Free energy of a spin-1 Heisenberg cluster of seven sites

Quantum spins a, b, c, d, e, f, g of size 1 have H = ΣJ S·S′ = 2 (a·b + c·d + e·f) + a·c + b·c + c·g + d·e + d·f + d·g. With ħ and Boltzmann's constant 1, bound F = −T ln Z at T = 2.

Bounds are rounded outwards (lower ones down, upper ones up), and the gaps between them come from the printed numbers.

There are 3⁷ = 2187 states. With X = S(S + 1) = 2, the means mₙ of Hⁿ over them are m₁ = 0, m₂ = ΣJ²XX′/3 = (3×4×2² + 6×2²)/3 = 24 and, with three triangles, abc, cdg and def, m₃ = (2/3)ΣΠ(JX) − ΣJ³XX′/6 = (2/3)(3×16) − 120/6 = 12. Exact integer traces give the next ones as 13120/9, 53260/27, 3381352/27, 22912316/81.

Adding angular momenta, 2 a·b ≥ −4, c·(a + b + g) ≥ −4, 2 c·d ≥ −4, d·(e + f + g) ≥ −4 and 2 e·f ≥ −4, so H ≥ −20. Parallel spins give the ceiling 12.

Z/2187 is the mean over the spectrum of φ(x) = exp(−(1/2)x), whose derivatives alternate in sign. A Gauss, Radau or Lobatto rule replaces the spectrum by a few weighted nodes with the same first K moments. It fixes none, one or both of those two ends as nodes, and the others are the roots of an orthogonal polynomial. By Hermite's remainder it overestimates Z if it has a node at −20, and otherwise underestimates it.
K = 2: Radau gives (3/53) φ(−20) + (50/53) φ(6/5) ≈ 1246.8 + 0.5, so F ≥ −29.639.
   Radau gives (6/7) φ(−2) + (1/7) φ(12) ≈ 2.330 + 0.0004, so F ≤ −17.072.
K = 3: Lobatto gives (57/2744) φ(−20) + 0.8757 φ(−17/18) + (193/1864) φ(12) ≈ 457.5 + 1.4 + 0.0003, so F ≥ −27.639.
   Gauss, from the roots of 2x² − x − 48, gives 0.52548 φ((1 − √385)/4) + 0.4745 φ((1 + √385)/4) ≈ 5.388 + 0.036, so F ≤ −18.762.
K = 4: Radau, from the roots of 5211x² − 12458x − 113241, gives 0.005325 φ(−20) + 0.6098 φ(−3.617) + 0.3849 φ(6.008) ≈ 117.3 + 3.7 + 0.02, so F ≥ −24.973.
   Radau, from the roots of 513x² + 1714x − 8371, gives 0.3576 φ(−6.042) + 0.5966 φ(2.701) + 0.04579 φ(12) ≈ 7.335 + 0.155 + 0.0001, so F ≤ −19.407.
K = 5: Lobatto, from the roots of x² + 1.690x − 17.88, gives 0.0018765 φ(−20) + 0.4339 φ(−5.157) + 0.5269 φ(3.467) + 0.03736 φ(12) ≈ 41.33 + 5.72 + 0.09 + 9×10⁻⁵, so F ≥ −23.087.
   Gauss, from the roots of x³ − 1.09126x² − 60.1951x + 14.1903, gives 0.21946 φ(−7.3551) + 0.60117 φ(0.2350) + 0.17937 φ(8.211) ≈ 8.680 + 0.535 + 0.003, so F ≤ −19.822.
K = 6: Radau, from the roots of x³ − 3.2590x² − 55.013x + 61.297, gives 0.00060405 φ(−20) + 0.28262 φ(−6.5569) + 0.57363 φ(1.069) + 0.14315 φ(8.747) ≈ 13.305 + 7.499 + 0.336 + 0.002, so F ≥ −21.484.
   Radau, from the roots of x³ + 4.2654x² − 42.298x − 73.219, gives 0.140603 φ(−8.29905) + 0.52937 φ(−1.5735) + 0.3067 φ(5.607) + 0.02336 φ(12) ≈ 8.9148 + 1.1626 + 0.0186 + 0.0001, so F ≤ −20.004.

Twenty traces took 4 s. Gaps are relative to −T ln 2187 − F, which is 4.75 at the last row's midpoint, and some odd K are skipped.
K | F ≥ | F ≤ | gap
6 | −21.484 | −20.004 | 31%
7 | −20.623 | −20.085 | 11%
8 | −20.281 | −20.117 | 3.5%
9 | −20.172 | −20.128 | 0.93%
10 | −20.143 | −20.131 | 0.25%
12 | −20.13306 | −20.13254 | 0.011%
14 | −20.132630 | −20.132610 | 0.00042%
15 | −20.1326154 | −20.1326121 | 6.9×10⁻⁵%
For the lower bound at K = 6, the bond-by-bond floor −24 gives −22.751, and the floor −12.01 from a certified diagonalization gives −20.318.

The susceptibility has χT = tr M²e^(−H/T)/Z, with M = ΣSᶻ. The same rules bound that trace, on the spectrum weighted by M², and it is divided by the opposite bound on Z. The mean of M² over all states is ΣX/3 = 14/3, that of M²H is (2/9)ΣJXX′ = 32/3, and higher powers of H give 136, 21560/27, 810808/81, 19798312/243. With K = 12:
T | F ≥ | F ≤ | χT ≥ | χT ≤
8 | −62.972 | −62.971 | 3.522 | 3.523
4 | −33.502 | −33.501 | 2.721 | 2.722
2 | −20.134 | −20.132 | 1.797 | 1.799
1 | −15.10 | −14.79 | 0.79 | 1.84
1/2 | −16.94 | −12.80 | 0.0001 | no useful bound